The magnetization curve of the spin-½ Heisenberg ladder with alternating rungs

Each cell n ∈ ℤ has spins aₙ, bₙ, cₙ and dₙ of length ½ (ħ = 1), and

H = H₀ − h Sᶻ_total, with H₀ = Σₙ [aₙ·cₙ + bₙ·dₙ + cₙ·aₙ₊₁ + dₙ·bₙ₊₁ + 0.75 aₙ·bₙ + 2 cₙ·dₙ].

Bound M, the ground state's Sᶻ per cell, for h ≥ 0.

Bounds on energies, M and h are rounded outwards (lower ones down, upper ones up). Widths come from the printed bounds.

Let e(h) be the ground-state energy per cell. At h = 2.7, the translates of

K = a₂·c₂ + b₂·d₂ + c₁·a₂ + d₁·b₂ + 0.75 a₂·b₂ + c₁·d₁ + c₂·d₂ − 2.7 aᶻ₂ − 2.7 bᶻ₂ − 1.35 cᶻ₁ − 1.35 cᶻ₂ − 1.35 dᶻ₁ − 1.35 dᶻ₂

add up to H. The lowest sectors of K begin at −3.259 for total Sᶻ = 0 (20 states), −4.3394 for 1 (15), −4.208 for 2 (6) and −3.7125 for 3 (1). So e(2.7) ≥ −4.340.

Below, L ≤ e comes in the same way from clusters of up to ten spins, with the best added operator that cancels between translates. These are separate certificates, which are not printed, and L(2.7) = −4.2878 improves on the bound from K. A matrix-product state with ⟨H₀⟩ ≤ ε and magnetization m (both rounded safely) gives e ≤ U = ε − hm, rounded up. Reversing all spins shows that M ≥ 0 for h > 0. A ground state at h is a trial state at h′, so (h′ − h)M ≤ U(h) − L(h′), and the best h′ on each side gives the last column. A cluster certificate proves M = 2 for h > 3.555.

h | ε | m | U | L | proved M
0 | −2.6961 | 0 | −2.6961 | −2.712 | within ±0.042
0.3 | −2.6961 | 0 | −2.6961 | −2.713 | 0 to 0.083
0.6 | −2.6622 | 0.0572 | −2.6965 | −2.721 | 0 to 0.37
0.9 | −2.4534 | 0.3441 | −2.763 | −2.805 | 0.14 to 0.59
1.2 | −2.234 | 0.5532 | −2.8978 | −2.939 | 0.30 to 0.75
1.5 | −1.9067 | 0.7941 | −3.0978 | −3.121 | 0.52 to 0.98
1.8 | −1.583 | 1 | −3.383 | −3.3903 | 0.87 to 1.01
2.1 | −1.583 | 1 | −3.683 | −3.68961 | 0.975 to 1.008
2.4 | −1.583 | 1 | −3.983 | −3.9881 | 0.987 to 1.016
2.7 | −1.583 | 1 | −4.283 | −4.2878 | 0.991 to 1.087
3 | −1.0502 | 1.1802 | −4.5908 | −4.609 | 1.01 to 1.40
3.3 | −0.0337 | 1.5035 | −4.9952 | −5.009 | 1.28 to 1.73
3.6 | 1.6875 | 2 | −5.5125 | −5.5125 | 2

The trial energy −2.6961 exceeds L(0.6) by at most 0.0249, so M ≤ 0.0249/(0.6 − h) below 0.6. For 0 < h ≤ 0.225, this keeps M within 0 to 0.067. The trial state at h = 0 has, averaged over n, ⟨aₙ·cₙ⟩ = −0.299, ⟨bₙ·dₙ⟩ = −0.299, ⟨cₙ·aₙ₊₁⟩ = −0.299, ⟨dₙ·bₙ₊₁⟩ = −0.299, ⟨aₙ·bₙ⟩ = −0.530 and ⟨cₙ·dₙ⟩ = −0.552.

The trial energy −1.583 − h exceeds L(1.8) by at most 0.0073 and L(2.7) by at most 0.0048, so 1 − 0.0073/(h − 1.8) ≤ M ≤ 1 + 0.0048/(2.7 − h) in between. For 2.025 ≤ h ≤ 2.475, this keeps M within 0.967 to 1.022, where 1 is 1/2 of saturation. The trial state at h = 1.8 has, averaged over n, ⟨aᶻₙ⟩ = 0.433, ⟨bᶻₙ⟩ = 0.433, ⟨cᶻₙ⟩ = 0.067, ⟨dᶻₙ⟩ = 0.067, ⟨aₙ·cₙ⟩ = −0.115, ⟨bₙ·dₙ⟩ = −0.115, ⟨cₙ·aₙ₊₁⟩ = −0.115, ⟨dₙ·bₙ₊₁⟩ = −0.115, ⟨aₙ·bₙ⟩ = 0.126 and ⟨cₙ·dₙ⟩ = −0.610.

At h = 2.4, the rows 1.8 and 2.7 give (−3.3903 + 3.983)/0.6 ≤ M ≤ (−3.983 + 4.2878)/0.3. That interval depends on the cluster (a run of sites in the order a₁, b₁, c₁, d₁, a₂, …) as follows.

best of up to three clusters of each length, by the sum of both L | L(1.8) | L(2.7) | M(2.4) | width, as a part of saturation | time
a₁…b₂ | −3.436 | −4.432 | 0.91 to 1.50 | 30% | 0.1 s
a₁…c₂ | −3.421 | −4.326 | 0.93 to 1.15 | 11% | 0.3 s
a₁…d₂ | −3.41 | −4.31 | 0.95 to 1.09 | 7.0% | 0.5 s
c₁…c₃ | −3.397 | −4.2925 | 0.976 to 1.032 | 2.8% | 2 s
first table (up to 10 spins) | −3.3903 | −4.2878 | 0.987 to 1.016 | 1.5% | 9 s

The rounded table can't prove an exactly flat plateau, but it limits how wide one can be. A state of magnetization M has ⟨H₀⟩ ≥ L + hM for every row of the first table. To be a ground state it must lie at or below every trial energy, which is possible only between the fields listed here for chosen values of M.

M | ⟨H₀⟩ ≥ | lowest h | highest h
0 | −2.712 | 0 | (−2.4534 + 2.712)/0.3441 ≤ 0.76
1 | −1.5878 | (−1.5878 + 1.9067)/(1 − 0.7941) ≥ 1.54 | (−1.0502 + 1.5878)/(1.1802 − 1) ≤ 2.99